Bounds on the spread of a 8a₁ hole in TeO₂

TeO₂ lies in the yz plane, with z pointing from Te along the bisector of its two equal bonds. It has Te–O = 1.83 Å and ∠OTeO = 112°. Ĥ is the Coulomb Hamiltonian of 10 electrons (30 more are frozen) in 9 orbitals: 8a₁² 3b₁² 6b₂² 9a₁² 2a₂² of Hartree–Fock (RHF) in def2-TZVP (whose core potential replaces a further 28 electrons, not counted in the labels), and the span of their 4 most occupied MP2 natural virtuals. Its rounded integrals define a finite-basis problem, not the continuum one. Energies are in eV, with totals counted from E(RHF) = −416.658 Eh. The Fock levels are 8a₁ −15.14, 3b₁ −14.23, 6b₂ −13.00, 9a₁ −12.16, 2a₂ −11.99, 4b₁ 1.87, 7b₂ 9.73, 10a₁ 9.82 and 3a₂ 22.05. Percentages are uncertified weights of vectors in excitations i → a of the RHF determinant (only the largest are listed).

ψ is the lowest of 1368 ¹A₁ states (in C₂v). An electron is suddenly removed from 8a₁. Bound the probability F(t) that the ion is left less than t above ψ, from k Lanczos steps on the normalized hole state. Their diagonal and off-diagonal elements a_k and b_k are fixed by its first 2k energy moments (ψ comes from an untimed, verified diagonalization). Bounds are rounded outwards. Widths are taken from the printed bounds; other table entries, intermediate steps and diagnostics use unrounded values.

The 8a₁ spin orbital has occupation 0.9916, and its hole spreads over 2220 ²A₁ states with mean a₁ = 15.586, against Koopmans' 15.14. The variance, b₁² = 6.514², is 28% 6b₂ 2a₂ → 4b₁, 18% 6b₂² → 10a₁ and 16% 6b₂ 9a₁ → 7b₂. By Cantelli, F(8) ≤ 6.514²/(6.514² + 7.586²) ≈ 0.425 and F(32) ≥ 16.414²/(6.514² + 16.414²) ≈ 0.863.

With a₂ = 36.835 and b₂ = 14.645, the orthonormal polynomials at t = 20 are p₁ = 4.414/6.514 = 0.6776 and p₂ = (−16.835×0.6776 − 6.514)/14.645 = −1.2237. So a line at 20 can hold at most 1/(1 + 0.6776² + 1.2237²) ≈ 0.339. It does so when the Lanczos matrix is extended to 3×3 with the diagonal element 20 − 14.645×0.6776/(−1.2237) ≈ 28.1, which gives the rounded weights 0.6366 at 11.9, 0.3383 at 20 and 0.0251 at 48.6. By the Chebyshev–Markov–Stieltjes inequalities, its weight below t, without and with that line, encloses the true one: F(20) is in [0.636, 0.975]. No gap is needed.

The chain goes on with (a, b) = (53.9, 23.1), (68.2, 32.3), …, and 32 steps take 53 ms. The table bounds F(t), and its last row the most that any cell of a fine partition of the energy axis can hold:
t | k = 1 | k = 2 | k = 4 | k = 8 | k = 16 | k = 32
8 | [0, 0.425] | [0, 0.174] | [0, 0.032] | [0, 0.005] | [0, 0.001] | [0, 0.001]
12 | [0, 0.768] | [0, 0.649] | [0, 0.461] | [0, 0.319] | [0.014, 0.257] | [0.184, 0.185]
14 | [0, 0.945] | [0, 0.941] | [0.120, 0.893] | [0.349, 0.849] | [0.553, 0.827] | [0.811, 0.813]
16 | [0.003, 1] | [0.189, 0.965] | [0.565, 0.907] | [0.654, 0.883] | [0.797, 0.834] | [0.812, 0.818]
18 | [0.120, 1] | [0.466, 0.971] | [0.713, 0.920] | [0.742, 0.904] | [0.811, 0.855] | [0.815, 0.832]
20 | [0.314, 1] | [0.636, 0.975] | [0.771, 0.934] | [0.793, 0.918] | [0.820, 0.899] | [0.852, 0.871]
24 | [0.625, 1] | [0.788, 0.984] | [0.821, 0.967] | [0.849, 0.947] | [0.880, 0.922] | [0.901, 0.913]
32 | [0.863, 1] | [0.885, 0.998] | [0.901, 0.994] | [0.919, 0.988] | [0.940, 0.981] | [0.965, 0.976]
any one line | ≤ 1 | ≤ 0.95 | ≤ 0.88 | ≤ 0.80 | ≤ 0.64 | ≤ 0.63

Diagonalization (uncertified) finds the main lines 0.18 at 11.70 (65% 9a₁ hole), 0.63 at 13.44 (57% 8a₁ hole), 0.039 at 18.42 (43% 6b₂ 2a₂ → 4b₁) and 0.030 at 22.49 (19% 6b₂² → 10a₁). By k = 32, at least 37% of the 8a₁ hole is provably outside its strongest line.

For each hole, the same bounds on F at a window's two ends bound the weight in it:
hole | occupation | a₁ | b₁ | k | heaviest Ritz line | window | weight in it
8a₁ | 0.992 | 15.59 | 6.51 | 32 | 0.627 at 13.44 | 11 to 15 | [0.811, 0.813]
3b₁ | 0.976 | 15.03 | 6.13 | 32 | 0.800 at 12.64 | 11 to 15 | [0.799, 0.801]
6b₂ | 0.980 | 14.00 | 7.82 | 32 | 0.842 at 11.01 | 9 to 13 | [0.841, 0.843]
9a₁ | 0.986 | 12.84 | 3.89 | 32 | 0.695 at 11.70 | 10 to 14 | [0.963, 0.964]
2a₂ | 0.945 | 13.72 | 7.49 | 32 | 0.854 at 10.94 | 9 to 13 | [0.853, 0.855]